Raising a lower bound with cutting planes, one fixed square at a time: one N–O σ bond and one lone pair of the singlet [CH]NO with its C–N–O–H6 dihedral at 30°

The singlet CH₃NO (SMILES [CH]NO), turned about its N–O bond so that the dihedral C–N–O–H6 is 30° (from 0°). Bond lengths in Å: N–O 1.41. We keep 4 electrons in 3 localized RHF/def2-SVP orbitals, and freeze the other 20. Filled in the mean field: 1 = σ(N–O), 2 = p(O). Empty: 3 = σ*(N–O).

Let a_p and b_p remove an up and a down electron from orbital p, and E_pq = a_p†a_q + b_p†b_q. Then H = Σ h_pq E_pq + ½ Σ (pq|rs) (E_pq E_rs − δ_qr E_ps) is defined by these rounded integrals, with h_pq = h_qp and (pq|rs) = (qp|rs) = (rs|pq). Any others are set to zero. That can drop small repulsion integrals, apart from their mean field, which we add to h. With that and the rounding, this H is only a model of the active space. Energies are in millihartree.
h11 = −2871, h22 = −2469, h33 = −1878, h12 = −6, h13 = 341
(11|11) = 781, (11|22) = 597, (11|33) = 713, (22|22) = 774, (22|33) = 570, (33|33) = 710
(12|12) = 38, (13|13) = 203, (23|23) = 27
(11|12) = 2, (11|13) = −29, (22|13) = −170, (33|12) = 2
(12|23) = −28

E₀ is the lowest energy of this finite-basis H for N↑ = 2 up and N↓ = 2 down electrons. Write u_p = a_p†a_p and d_p = b_p†b_p for the occupations. ⟨H⟩ is linear in the moments, the expectation values of normal-ordered products, which make up the reduced density matrices (RDMs). As H is real, we can take the state to be real, so that a product and its adjoint have the same moment. We also average every state over exchanging up and down, so that ⟨d1⟩ = ⟨u1⟩ and so on. Minimizing ⟨H⟩ over all values of the moments that meet a chosen set of necessary conditions is a semidefinite program, and gives a lower bound (the variational 2-RDM method, or bootstrap).

The N-representability conditions that we impose are:
- Sum rules: ⟨(N↑ − 2)X⟩ = ⟨(N↓ − 2)X⟩ = 0, where X is 1, a_p†a_q or b_p†b_q.
- Box bounds: a product of occupations has a moment between 0 and 1, and any other moment is within ±0.5.
- ⟨A†A⟩ ≥ 0 for each single operator A that is a product of one or two creators or annihilators.
- The square O†O has ⟨O†O⟩ ≥ 0 for every real combination O of the operators in a chosen basis, so that their moment matrix ⟨A†B⟩ is positive semidefinite. It has a block for each way of changing N↑ and N↓, up to exchanging them: a†a (with b†b and 1), a†b, aa, ba, a†a†, a†b†, a and a†. Complete blocks give the P (pair), Q (hole pair) and G (particle–hole) conditions. With only two holes, Q alone would already be exact.

This H is small enough to diagonalize, so we do that first. To make a trial state, we take the main kets of the exact lowest state, and optimize and round their amplitudes. This trial state, which we don't normalize, gives an upper bound. In its kets, pq creates the singlet pair a_p†b_q† + a_q†b_p†, and pp creates a_p†b_p†.
ψ = 100|11 22⟩ − 11|22 33⟩ − 2|11 33⟩
Its energy is U ≈ −6835.658, and its correlation energy, counted from its first ket, is 23. The orbitals hold 1.98, 2.00 and 0.02 electrons. By the gap we mean U minus the lower bound, and by a gain or loss a rise or fall of the lower bound. We also solve with complete blocks beforehand, and use that bound and E₀ to judge our progress and decide when to stop.

We start with an empty basis. The bound is then −7946.

Instead of enlarging the basis, we now add cutting planes: single conditions ⟨O†O⟩ ≥ 0, in which O has up to 4 terms with fixed coefficients. The problem is then a linear program. The most violated cut on a few operators is the lowest eigenvector of their moment matrix at the minimizer. We also try 1 − θ times that matrix plus θ times the trial state's, which favours an O that nearly annihilates ψ. The eigenvectors are scaled and rounded to integers.

If the square averages to −v at the minimizer and to s in ψ, then moving the minimizer a fraction v/(v + s) of the way to ψ satisfies the cut. So its gain has the ceiling gap × v/(v + s). At each step we search all the operators, in the basis or not, for small sets that give a violated cut, and shortlist up to ten by cheap estimates that use ψ. We make their cuts for θ = 0, 0.5, 0.8 and 0.95, and discard any that the minimizer satisfies. We try the rest by solving again, and keep the best. Those that we show or work through are picked afterwards: the winner, and a random sample that favours cuts from the same set. Choices are made before rounding, and ties or very near ties are broken arbitrarily. Gains, losses and computed bounds follow from the rounded gaps, so a very small gain or loss shows as zero. Moments, matrix entries, weights and other diagnostics are each rounded from unrounded values, so they can disagree in the last digits, or show as zero when small. Numbers are computed in floating point unless they are called proved. Proved bounds are rounded outwards, and the windows between them come from the printed numbers, as do percentages. By the minimizer we mean the optimal moments, taken near their analytic centre if they aren't unique.

The dual solution is a certificate: it writes ⟨H⟩ as the bound plus nonnegative terms, such as weighted squares. A term's slack is its value in ψ, so the slacks add up to the gap and show where the bound, or ψ, falls short. In a tight certificate, an operator's square can therefore have a large weight only if the operator nearly annihilates ψ. A certificate's split into squares isn't unique, so squares that we quote in different places can come from different splits.

Step 1. The gap is 1110. We try 10 cuts, and show 3.
Terms with most slack, taking at most one from each block: 406(0.5 + ⟨a1†b3†b1a3⟩) has 203; 398(0.5 + ⟨d3a1†a3⟩) has 199; 406(0.5 + ⟨a1†b1†b3a3⟩) has 159.
The minimizer has ⟨a1†b3†b1a3⟩ = −0.5 (0.00 in ψ; coefficient 406 in ⟨H⟩, counting every term with this moment) and ⟨d3a1†a3⟩ = −0.5 (0.00 in ψ; coefficient 0 in ⟨H⟩). For A = a1†a3, B = u3 and C = b1†b3,
⟨A†A⟩ = ⟨u3⟩ − ⟨u1u3⟩ = 0
⟨A†B⟩ = 0, ⟨B†B⟩ = ⟨u3⟩ = 0
⟨A†C⟩ = ⟨a1†b3†b1a3⟩ = −0.5, ⟨B†C⟩ = ⟨d3a1†a3⟩ = −0.5, ⟨C†C⟩ = ⟨u3⟩ − ⟨u1u3⟩ = 0
In ψ, these entries are 0.012; 0, 0.012; 0, 0, 0.012.
θ | O | ⟨O†O⟩ | in ψ | ceiling | gain
0 | A + B + C | −2.0 | 0.04 | 1088 | 398
0.5 | 2 b3a1 + 2 b1a3 + 2 b3a3 + b1a1 | −17 | 0.6 | 1072 | 433
0.5 | a1†b2† + a2†b1† − a2†b3† − a3†b2† | −7.0 | 0 | 1110 | 204
We keep the square of 2 b3a1 + 2 b1a3 + 2 b3a3 + b1a1. Since b3a3 takes an electron from the nearly empty σ*(N–O), it nearly annihilates ψ, and its square averages to only 0.012 there.

Step 2. The gap is 677. We try 12 cuts, and show 5.
The minimizer has ⟨d2a1†a3⟩ = 0.5 (0.00 in ψ; coefficient −680 in ⟨H⟩). For A = a1†b2† and B = a3†b2†,
⟨A†A⟩ = 1 − ⟨u1⟩ − ⟨u2⟩ + ⟨u1d2⟩ = 0
⟨A†B⟩ = −⟨a1†a3⟩ + ⟨d2a1†a3⟩ = 0.19, ⟨B†B⟩ = 1 − ⟨u2⟩ − ⟨u3⟩ + ⟨u2d3⟩ = 0
In ψ, these entries are 0; 0, 0.
θ | O | ⟨O†O⟩ | in ψ | ceiling | gain
0 | A − B | −0.38 | 0 | 677 | 62
0.8 | a1†b1 − a1†b3 − a3†b3 | −3.4 | 0.01 | 675 | 143
0.5 | 2 b3a1 + 2 b1a3 − 2 b3a3 − b2a2 | −17 | 1.0 | 639 | 202
0 | b3a1 + b1a3 − b3a3 | −3.0 | 0.01 | 675 | 137
0.5 | a1†b1† + a1†b3† + a3†b1† | −3.8 | 0.01 | 675 | 150
We keep the square of 2 b3a1 + 2 b1a3 − 2 b3a3 − b2a2. Since b1a3 takes an electron from the nearly empty σ*(N–O), it nearly annihilates ψ, and its square averages to only 0.0004 there.

Step 3. The gap is 475. We try 10 cuts, and show 5.
The minimizer has ⟨a1†b2†b1a2⟩ = −0.5 (0.00 in ψ; coefficient 76 in ⟨H⟩) and ⟨a1†b2†b3a2⟩ = 0.5 (0.00 in ψ; coefficient −112 in ⟨H⟩). For A = a1†b2†, B = a2†b1† and C = a2†b3†,
⟨A†A⟩ = 1 − ⟨u1⟩ − ⟨u2⟩ + ⟨u1d2⟩ = 0
⟨A†B⟩ = ⟨a1†b2†b1a2⟩ = −0.5, ⟨B†B⟩ = 1 − ⟨u1⟩ − ⟨u2⟩ + ⟨u1d2⟩ = 0
⟨A†C⟩ = ⟨a1†b2†b3a2⟩ = 0.5, ⟨B†C⟩ = −⟨a1†a3⟩ + ⟨d2a1†a3⟩ = 0.12, ⟨C†C⟩ = 1 − ⟨u2⟩ − ⟨u3⟩ + ⟨u2d3⟩ = 0
In ψ, these entries are 0; 0, 0; 0, 0, 0.
θ | O | ⟨O†O⟩ | in ψ | ceiling | gain
0 | A + B − C | −2.2 | 0 | 475 | 82
0 | 2 b3a2 + 2 b2a3 − b2a1 − b1a2 | −11 | 2.1 | 399 | 96
0.95 | b3a2 + b2a3 | −1.0 | 0.02 | 466 | 27
0.5 | 2 b3a2 + 2 b2a3 − b1a2 | −7.0 | 1.1 | 410 | 47
0 | a1†b2† + a2†b1† − a2†b3† − a3†b2† | −4.5 | 0 | 475 | 116
We keep the square of a1†b2† + a2†b1† − a2†b3† − a3†b2†.

Step 4. The gap is 359. We try 21 cuts, and show 7.
Terms with most slack: 204(0.5 − ⟨d2a1†a3⟩) has 102; 259(0.5 + ⟨a1†b1†b3a3⟩) has 101; 76(0.5 + ⟨a1†b1†b2a2⟩) has 38.
The minimizer has ⟨a1†b1†b3a3⟩ = −0.5 (−0.11 in ψ; coefficient 406 in ⟨H⟩). For A = a1†a3 and B = b3†b1,
⟨A†A⟩ = ⟨u3⟩ − ⟨u1u3⟩ = 0
⟨A†B⟩ = ⟨a1†b1†b3a3⟩ = −0.5, ⟨B†B⟩ = ⟨u1⟩ − ⟨u1u3⟩ = 1
In ψ, these entries are 0.012; −0.109, 0.99.
θ | O | ⟨O†O⟩ | in ψ | ceiling | gain
0 | 2A + B | −1.0 | 0.60 | 224 | 65
0.5 | 3A + B | −2.0 | 0.44 | 294 | 87
0.8 | 5A + B | −4.0 | 0.20 | 342 | 105
0.95 | 7A + B | −6.0 | 0.05 | 356 | 112
0.8 | 5 a1†b3 − a3†b1 | −4.0 | 0.20 | 342 | 105
0.95 | 7 b3a3 + b1a1 | −6.0 | 0.07 | 355 | 81
0.5 | 3 a1†b1† + a3†b3† | −2.0 | 0.44 | 294 | 87
We keep the square of 7 a1†a3 + b3†b1. To see why a1†a3 and b3†b1 go together, note that a1†a3|22 33⟩ = b3†b1|11 22⟩. These kets have amplitudes −11 and 100 in ψ, so they cancel in a1†a3 + 0.11 b3†b1. Its square averages to 0 in ψ, against 0.012 for a1†a3 alone.

Step 5. The gap is 246.6. We try 16 cuts, and show 7.
The minimizer has ⟨d2a1†a3⟩ = 0.5 (0.00 in ψ; coefficient −680 in ⟨H⟩). For A = a1†a3 and B = d2,
⟨A†A⟩ = ⟨u3⟩ − ⟨u1u3⟩ = 0
⟨A†B⟩ = ⟨d2a1†a3⟩ = 0.5, ⟨B†B⟩ = ⟨u2⟩ = 1
In ψ, these entries are 0.012; 0, 1.00.
θ | O | ⟨O†O⟩ | in ψ | ceiling | gain
0 | 2A − B | −1.0 | 1.0 | 123 | 56.5
0.5 | 4A − B | −3.0 | 1.2 | 176 | 84.7
0.8 | 7A − B | −6.0 | 1.6 | 195 | 65.6
0 | a1†a2 + a2†a1 + b1†b2 | −2.0 | 0.03 | 243 | 20.0
0.95 | a1†a2 + a2†a1 + b1†b2 + b2†b1 | −4.0 | 0.03 | 245 | 20.0
0 | a1†b1 − a2†b2 − a3†b3 | −3.0 | 0 | 247 | 9.5
0.8 | 7 a1†b2 + a3†b2 | −6.0 | 1.6 | 195 | 66.9
We keep the square of 4 a1†a3 − d2.

Step 6. The gap is 161.9. We try 12 cuts, and show 4.
Terms with most slack: 76(0.5 + ⟨a1†b1†b2a2⟩) has 38; the square of a1†a3 − 0.25 d2 with weight 452 has 34.
The minimizer has ⟨a1†b1†b2a2⟩ = −0.5 (0.00 in ψ; coefficient 76 in ⟨H⟩). For A = a1†a2 and B = b2†b1,
⟨A†A⟩ = ⟨u2⟩ − ⟨u1u2⟩ = 0
⟨A†B⟩ = ⟨a1†b1†b2a2⟩ = −0.5, ⟨B†B⟩ = ⟨u1⟩ − ⟨u1u2⟩ = 0
In ψ, these entries are 0.012; 0.002, 0.00.
θ | O | ⟨O†O⟩ | in ψ | ceiling | gain
0 | A + B | −1.0 | 0.02 | 159 | 38.0
0.95 | a1†a2 + a2†a1 + b1†b2 + b2†b1 | −4.0 | 0.03 | 161 | 20.7
0.8 | 2 b2†b1 + a1†a2 + a2†a1 | −4.0 | 0.02 | 161 | 20.7
0.95 | a1†b2 − a2†b1 | −1.0 | 0.02 | 159 | 38.0
We keep the square of a1†a2 + b2†b1.

Step 7. The gap is 123.9. We try 8 cuts, and show 4.
The minimizer has ⟨a1†b2†b1a2⟩ = −0.5 (0.00 in ψ; coefficient 76 in ⟨H⟩). For A = a2†a1 and B = b2†b1,
⟨A†A⟩ = ⟨u1⟩ − ⟨u1u2⟩ = 0
⟨A†B⟩ = ⟨a1†b2†b1a2⟩ = −0.5, ⟨B†B⟩ = ⟨u1⟩ − ⟨u1u2⟩ = 0
In ψ, these entries are 0.00; 0, 0.00.
θ | O | ⟨O†O⟩ | in ψ | ceiling | gain
0 | A + B | −1.0 | <0.01 | 124 | 10.0
0.95 | a1†b1 − a2†b2 | −1.0 | 0 | 124 | 10.0
0 | 2 b3a1 + 2 b1a3 − b1a1 | −7.0 | 1.0 | 108 | 22.6
0 | a1†b2† + a2†b1† | −1.0 | 0 | 124 | 10.0
We keep the square of 2 b3a1 + 2 b1a3 − b1a1.

Step 8. The gap is 101.3. We try 6 cuts, and show 5.
Terms with most slack: the square of a1†a3 − 0.25 d2 with weight 452 has 34; the square of b3a1 + b1a3 + b3a3 + 0.5 b1a1 with weight 134 has 20; the square of b3a1 + b1a3 − b3a3 − 0.5 b2a2 with weight 48 has 12.
The minimizer has ⟨a1†b2†b1a2⟩ = −0.5 (0.00 in ψ; coefficient 76 in ⟨H⟩). For A = a2†a1 and B = b2†b1,
⟨A†A⟩ = ⟨u1⟩ − ⟨u1u2⟩ = 0
⟨A†B⟩ = ⟨a1†b2†b1a2⟩ = −0.5, ⟨B†B⟩ = ⟨u1⟩ − ⟨u1u2⟩ = 0
In ψ, these entries are 0.00; 0, 0.00.
θ | O | ⟨O†O⟩ | in ψ | ceiling | gain
0 | A + B | −1.0 | <0.01 | 101 | 10.0
0.95 | a1†a2 + b1†b2 | −1.0 | 0.02 | 99 | 9.0
0 | a1†b1 − a1†b2 − a2†b2 | −2.5 | 0.01 | 101 | 4.0
0 | a1†b2 + a2†b3 | −1.0 | 0.01 | 100 | 7.7
0.8 | a1†b2† + a2†b1† | −1.0 | 0 | 101 | 10.0
We keep the square of a2†a1 + b2†b1.

Step 9. The gap is 91.3. We try 6 cuts, and show 5.
The minimizer has ⟨a1†b3†b2a2⟩ = 0.5 (0.00 in ψ; coefficient −112 in ⟨H⟩). For A = a2†b2†, B = a1†b3† and C = a3†b1†,
⟨A†A⟩ = 1 − 2⟨u2⟩ + ⟨u2d2⟩ = 0
⟨A†B⟩ = ⟨a1†b3†b2a2⟩ = 0.5, ⟨B†B⟩ = 1 − ⟨u1⟩ − ⟨u3⟩ + ⟨u1d3⟩ = 0
⟨A†C⟩ = ⟨a1†b3†b2a2⟩ = 0.5, ⟨B†C⟩ = ⟨a1†b3†b1a3⟩ = 0.14, ⟨C†C⟩ = 1 − ⟨u1⟩ − ⟨u3⟩ + ⟨u1d3⟩ = 0
In ψ, these entries are 0.00; 0, 0; 0, 0, 0.
θ | O | ⟨O†O⟩ | in ψ | ceiling | gain
0 | 2A − B − C | −3.7 | <0.01 | 91 | 7.8
0.95 | a1†a2 − b2†b3 | −1.0 | 0.01 | 90 | 7.7
0.8 | a2†a3 − b1†b2 | −1.0 | 0.01 | 90 | 7.7
0.95 | a1†b2 + a2†b3 | −1.0 | 0.01 | 90 | 7.7
0 | a2†b3† − a3†b2† | −1.0 | 0 | 91 | 1.0
We keep the square of 2 a2†b2† − a1†b3† − a3†b1†.

Step 10. The gap is 83.5. We try 11 cuts, and show 6.
The minimizer has ⟨a2†b3†b2a3⟩ = 0.5 (0.00 in ψ; coefficient 54 in ⟨H⟩). For A = a2†b3† and B = a3†b2†,
⟨A†A⟩ = 1 − ⟨u2⟩ − ⟨u3⟩ + ⟨u2d3⟩ = 0
⟨A†B⟩ = ⟨a2†b3†b2a3⟩ = 0.5, ⟨B†B⟩ = 1 − ⟨u2⟩ − ⟨u3⟩ + ⟨u2d3⟩ = 0
In ψ, these entries are 0; 0, 0.
θ | O | ⟨O†O⟩ | in ψ | ceiling | gain
0 | A − B | −1.0 | 0 | 84 | 1.0
0 | 4 a1†a2 − 3 d2 + 2 u2 | −11 | 1.2 | 75 | 3.7
0 | 4 b1†b2 − 3 u2 + 2 d2 | −11 | 1.2 | 75 | 3.7
0.8 | a1†b2 + a2†b2 | −1.0 | 0.01 | 83 | 4.0
0 | a2†b1 + a2†b3 | −0.11 | 0.001 | 83 | 24.2
0.95 | a1†b2† − a3†b2† | −0.11 | 0 | 84 | 24.2
We keep the square of a2†b1 + a2†b3.

Step 11. The gap is 59.3. We try 14 cuts, and show 7.
Terms with most slack: the square of b3a1 + b1a3 − 0.5 b1a1 with weight 77 has 19; the square of b3a1 + b1a3 + b3a3 + 0.5 b1a1 with weight 77 has 12.
The minimizer has ⟨d2a1†a2⟩ = 0.5 (0.00 in ψ; coefficient 0 in ⟨H⟩). For A = a1†a2, B = d2 and C = u2,
⟨A†A⟩ = ⟨u2⟩ − ⟨u1u2⟩ = 0
⟨A†B⟩ = ⟨d2a1†a2⟩ = 0.5, ⟨B†B⟩ = ⟨u2⟩ = 1
⟨A†C⟩ = 0, ⟨B†C⟩ = ⟨u2d2⟩ = 1, ⟨C†C⟩ = ⟨u2⟩ = 1
In ψ, these entries are 0.012; 0, 1.00; 0, 1.00, 1.00.
θ | O | ⟨O†O⟩ | in ψ | ceiling | gain
0 | 4A − 3B + 2C | −11 | 1.2 | 53 | 3.7
0.5 | 3A + 2C − 2B | −6.0 | 0.11 | 58 | 4.0
0.8 | A + C − B | −1.0 | 0.01 | 59 | 4.0
0.5 | 4 b1†b2 − u2 | −3.0 | 1.2 | 42 | 3.0
0.5 | 3 b1†b2 − 2 u2 + 2 d2 | −6.0 | 0.11 | 58 | 4.0
0.95 | a1†b2 + a2†b2 | −1.0 | 0.01 | 59 | 4.0
0 | a2†b3† − a3†b2† | −1.0 | 0 | 59 | 1.0
We keep the square of 3 a1†a2 + 2 u2 − 2 d2. Note that d2|11 22⟩ = u2|11 22⟩. So this ket of ψ is annihilated by d2 − u2. Its square averages to 0 in ψ, against 1.0 for d2 alone.

Steps 12 to 20, showing only what we keep:
step | gap | θ | O | ⟨O†O⟩ | in ψ | ceiling | gain
12 | 55.3 | 0.95 | 18 a2†b3 − a3†b2 | −17 | 0.4 | 54 | 3.0
13 | 52.3 | 0 | a1†a3 + b1†b3 | −0.24 | 0.024 | 48 | 31.0
14 | 21.27 | 0 | a2†a3 − b2†b3 | −1.0 | <0.01 | 21.3 | 1.00
15 | 20.27 | 0 | a1†b1 + a1†b3 − a3†b3 | −0.43 | 0.012 | 19.7 | 5.02
16 | 15.25 | 0.95 | 8 a1†b3 − a3†b1 | −5.6 | 0.01 | 15.2 | 8.21
17 | 7.04 | 0.5 | 8 b1†b3 + 4 a1†a3 + a3†a1 | −0.84 | 0.21 | 5.6 | 2.82
18 | 4.22 | 0.95 | 19 a1†a3 + 2 b3†b1 | −0.75 | 0.008 | 4.2 | 1.03
19 | 3.19 | 0.5 | 9 a1†a3 + 9 b1†b3 + a3†a1 + b3†b1 | −0.55 | <0.001 | 3.2 | 1.06
20 | 2.128 | 0.5 | 6 a1†b3† − a1†b1† | −0.026 | 0.012 | 1.46 | 0.255

With 20 cuts, the bound is −6837.531 and the gap is 1.873. We stop here to keep the program small. These are the cuts' weights in the final certificate, and what each is now worth:
step | gain when added | weight now | loss if removed now
1 | 433 | 0 | 0.000
2 | 202 | 0 | 0.000
3 | 116 | 28 | 83.6
4 | 112 | 0 | 0.000
5 | 84.7 | 0 | 0.000
6 | 38.0 | 38 | 37.5
7 | 22.6 | 0 | 0.000
8 | 10.0 | 10 | 10.00
9 | 7.8 | 14 | 14.56
10 | 24.2 | 284 | 57.0
11 | 4.0 | 0.67 | 3.92
12 | 3.0 | 1.5 | 13.02
13 | 31.0 | 0 | 0.000
14 | 1.00 | 1.0 | 1.000
15 | 5.02 | 0 | 0.000
16 | 8.21 | 9.0 | 2.31
17 | 2.82 | 0 | 0.000
18 | 1.03 | 2.4 | 1.77
19 | 1.06 | 2.3 | 1.26
20 | 0.255 | 10 | 0.255
Putting the cuts' terms into the basis instead (31 more operators), so that the solver can choose the coefficients, leaves a gap of 0.518.

For comparison, we can always take the most violated cut that we find, with θ = 0. That gives these cuts and gaps: a1†b2† + a2†b1† − a2†b3† − a3†b2† → 906; a1†b2† − a2†b1† + a2†b3† − a3†b2† → 577; a1†b1† − a1†b3† + a2†b2† − a3†b1† → 407; a1†a2 + a2†a1 + b1†b2 + b2†b1 → 389; a1†b1† − a1†b3† − a2†b2† − a3†b1† → 386; a1†b1 − a1†b3 − a2†b2 − a3†b3 → 384; a1†a2 − a2†a1 − b1†b2 + b2†b1 → 364; a1†a2 + a2†a1 − b1†b2 − b2†b1 → 341; 2 a2†a3 + 2 b2†b3 + a3†a2 + b3†b2 → 293.6; a1†b2 + a2†b2 − a3†b3 → 289.6. After as many cuts, the search above had 59.3.

Completing every block, which gives all of P, Q and G, would leave a gap of 0.031. Adding the T1 and T2 conditions as well, ⟨O†O + OO†⟩ ≥ 0 for every cubic O, would leave 0.031.

For a proof in whole numbers, we take the conditions that we chose, and leave out operators or split blocks wherever that loses little. We then search for whole numbers near their sum-of-squares certificate for 400⟨H⟩, by lattice reduction and simulated annealing, having found nothing good enough for 4⟨H⟩, 10⟨H⟩, 20⟨H⟩, 40⟨H⟩ or 100⟨H⟩.

Single squares, with |O|² = O†O: 15200|a1†a2 + b2†b1|² + 4000|a2†a1 + b2†b1|² + 267|3 a1†a2 + 2 u2 − 2 d2|² + 400|a2†a3 − b2†b3|² + 942|19 a1†a3 + 2 b3†b1|² + 922|9 a1†a3 + 9 b1†b3 + a3†a1 + b3†b1|² + 30830|a2†b1|² + 113598|a2†b1 + a2†b3|² + 600|18 a2†b3 − a3†b2|² + 3601|8 a1†b3 − a3†b1|² + 167123|a2†b3†|² + 58033|a1†b3†|² + 11200|a1†b2† + a2†b1† − a2†b3† − a3†b2†|² + 5600|2 a2†b2† − a1†b3† − a3†b1†|² + 3867|6 a1†b3† − a1†b1†|²
Sum rules: (N↑ − 2)(−1141566 + 476372 u1 + 3200 a1†a2 − 227200 a1†a3 + 11631 u2 + 423554 u3 + 308553 d1 + 3200 b1†b2 + 291075 d2 + 284000 d3)
Subtract the averages of all these from 400⟨H⟩. For example, these coefficients of 400⟨H⟩ split as follows:
⟨a1†a2⟩: −9600 = −9600 (sum rules)
⟨a1†a3⟩: 545600 = 318400 (single squares) + 227200 (sum rules)
⟨d1a1†a2⟩: 3200 = 3200 (sum rules)
⟨d1a1†a3⟩: −46400 = −46404 (single squares) + 4 (remainder)
⟨a1†b2†b1a2⟩: 30400 = 30400 (single squares)
⟨a1†b1†b2a2⟩: 30400 = 30400 (single squares)
⟨a1†b1†b3a3⟩: 162400 = 162400 (single squares)
⟨a2†b2†b3a3⟩: 21600 = 21600 (single squares)
The remainder is −2729767 − 18⟨u1⟩ − 3469⟨u2⟩ + 3112⟨u1u3⟩ − 20⟨u1d1⟩ + 3467⟨u1d3⟩ + 15⟨u2u3⟩ − 1739⟨u2d2⟩ + 4⟨d1a1†a3⟩ + 4⟨d2a1†a2⟩ − 4⟨d2a1†a3⟩ − 8⟨a1†b3†b1a3⟩, which by the box bounds is at least −2735023.
So E₀ ≥ −2735023/400. The computed bound was −6837.531, so this shorter proof gives up 0.027.

With the trial state, we have proved −6837.558 ≤ E₀ ≤ −6835.657, a window of 1.901, or 8.3% of ψ's correlation energy. Our earlier diagonalization gave E₀ ≈ −6835.689, so the lower bound is off by 1.869 and the upper by 0.032.